Sturmian bounds for H₁₅¹⁴⁺ as a centred heptagonal antiprism

Nucleus 1 (charge 1) is at (0,0,0); nuclei 2–8 (charge 1) are at height z = 1.2, 1.38 from the z axis, at azimuths 0°, 360/7°, …, 2160/7°; nuclei 9–15 (charge 1) are at height z = −1.2, 1.38 from the z axis, at azimuths 180/7°, 540/7°, …, 2340/7°. They are held fixed. An electron in ℝ³, at distances r₁, …, r₁₅ from them, has H = −½Δ − 1/r₁ − … − 1/r₁₅ in atomic units. We enclose its ground energy E.

Certified bounds are rounded outwards (lower ones down, upper ones up), and the ratios Mv/v up for E's lower bound and down for its upper one. Gaps and percentages of −E come from the printed bounds.

The point group D₇d makes the sites within {2–15} equivalent. The table gives the distances Rᵢⱼ, the potential of the other charges Zⱼ, and ⟨H⟩ (rounded up) in each nucleus's own 1s orbital. Distances, overlaps and matrices are shown rounded, but used unrounded.
site | to 1 | to 2–15 | Σ Zⱼ/Rᵢⱼ | 1s energy
1 | – | 1.83 (×14) | 7.66 | −7.59
2 | 1.83 | 1.20 (×2), 2.16 (×2), 2.48 (×2), 2.69 (×2), 2.95 (×2), 3.46 (×2), 3.66 | 6.22 | −6.26
Site 1 gives E ≤ −7.59, and merging all 15 units of charge gives E ≥ −112.5.

In the inner product of −½Δ + k²/2, k/rᵢ = Σₙ Pᵢₙ/n, where Pᵢₙ projects on the n² Sturmians of shell n about site i (hydrogen orbitals, all with exponent k). So H ≥ −k²/2 exactly when K = Σ ZᵢPᵢₙ/n is at most k (Birman–Schwinger). Past shell N, replacing 1/n by 1/(N+1) raises K and gives a lower bound on E, while replacing it by 0 gives an upper bound. As Σₙ Pᵢₙ = 1, either leaves a finite matrix.

For N = 1, K ≤ 7.5 + ½Σ ZᵢPᵢ₁, and that sum's nonzero eigenvalues are those of Mᵢⱼ = S(Rᵢⱼ)Zⱼ, with the overlap S(R) = (1+kR)e^(−kR). For a positive v, the top one lies between the least and greatest (Mv)ᵢ/vᵢ (Collatz–Wielandt). At k = 8.1, S(1.20) = 0.00066 and the rest are under 0.0005. With v = 1 the greatest ratio is 1.002. So K ≤ 7.5 + 1.002/2 ≤ 8.1, and E ≥ −32.805.
For the upper bound, K ≥ Σ ZᵢPᵢ₁. At k = 2.05, S(1.20) = 0.297, S(1.83) = 0.112, S(2.16) = 0.065, S(2.48) = 0.038, S(2.69) = 0.026, S(2.95) = 0.017, S(3.46) = 0.0068 and S(3.66) = 0.0047. Here are M, with its columns summed over equivalent sites, and a v:
M | 1 | 2–15 | v | Mv/v
1 | 1 | 1.565 | 4 | 2.173
2 | 0.112 | 1.903 | 3 | 2.052
So K reaches 2.052 ≥ 2.05, and E ≤ −2.10125.

More shells, with k tuned, give these bounds in interval arithmetic. Only functions invariant under D₇d are needed, as the ground state is positive.
N | functions | tail 15/(N+1) | lower | upper | gap/(−E) | time
1 | 2 | 15/2 | −32.1 | −2.1 | 372% | 20 ms
2 | 6 | 5 | −16.2 | −3.4 | 159% | 20 ms
3 | 14 | 15/4 | −10.6 | −4.8 | 72% | 20 ms
4 | 26 | 3 | −8.67 | −6.11 | 32% | 20 ms
6 | 68 | 15/7 | −8.10 | −7.82 | 3.5% | 30 ms
8 | 140 | 5/3 | −8.069 | −8.032 | 0.46% | 40 ms
12 | 412 | 15/13 | −8.0604 | −8.0534 | 0.087% | 0.2 s
16 | 910 | 15/17 | −8.0589 | −8.0559 | 0.037% | 1.3 s
20 | 1704 | 5/7 | −8.0584 | −8.0567 | 0.021% | 4.8 s
From N = 12 to 20 the gap falls like N^−2.8. The upper bound passes site 1's −7.59 by N = 6. An uncertified Ritz calculation in 450 Gaussians gives −8.0560, a weaker upper bound.

A cut only misprices the weight beyond it. Here, uncertified, are the N = 20 trial state's weights ⟨Pᵢₙ⟩ in percent, the Gaussians' ⟨1/rᵢ⟩ = −∂E/∂Zᵢ, and the same derivative of the N = 2 lower bound.
site | n=1 | 2 | 3 | 4 | 5 | 6 | 7 | n>7 | ⟨1/rᵢ⟩ | at N=2
1 | 26.6 | 36.1 | 24.1 | 10.1 | 2.4 | 0.4 | 0.1 | 0.2 | 1.24 | 1.89
2 | 1.4 | 5.3 | 14.2 | 25.1 | 28.1 | 18.0 | 5.6 | 2.3 | 0.549 | 2.14
So ⟨−½Δ⟩ ≈ −8.056 + 1.24 + 14×0.549 ≈ 0.87. Cutting only some sites from 12 shells to 2 drops the lower bound from −8.061 to −16.06 for {2–15} (99% of −E) and −8.094 for {1} (0.41%).

Changing the charge of {2–15}, at N = 12:
charge | E
0.25 | [−2.3436, −2.3410]
0.5 | [−4.2334, −4.2300]
0.75 | [−6.1410, −6.1363]
1 | [−8.0604, −8.0534]
1.25 | [−9.991, −9.978]
1.5 | [−11.932, −11.910]
E is concave in it, with slope −14⟨1/r₂⟩. So the chords from 1 to 0.75 and 1.25 prove 0.54 ≤ ⟨1/r₂⟩ ≤ 0.554.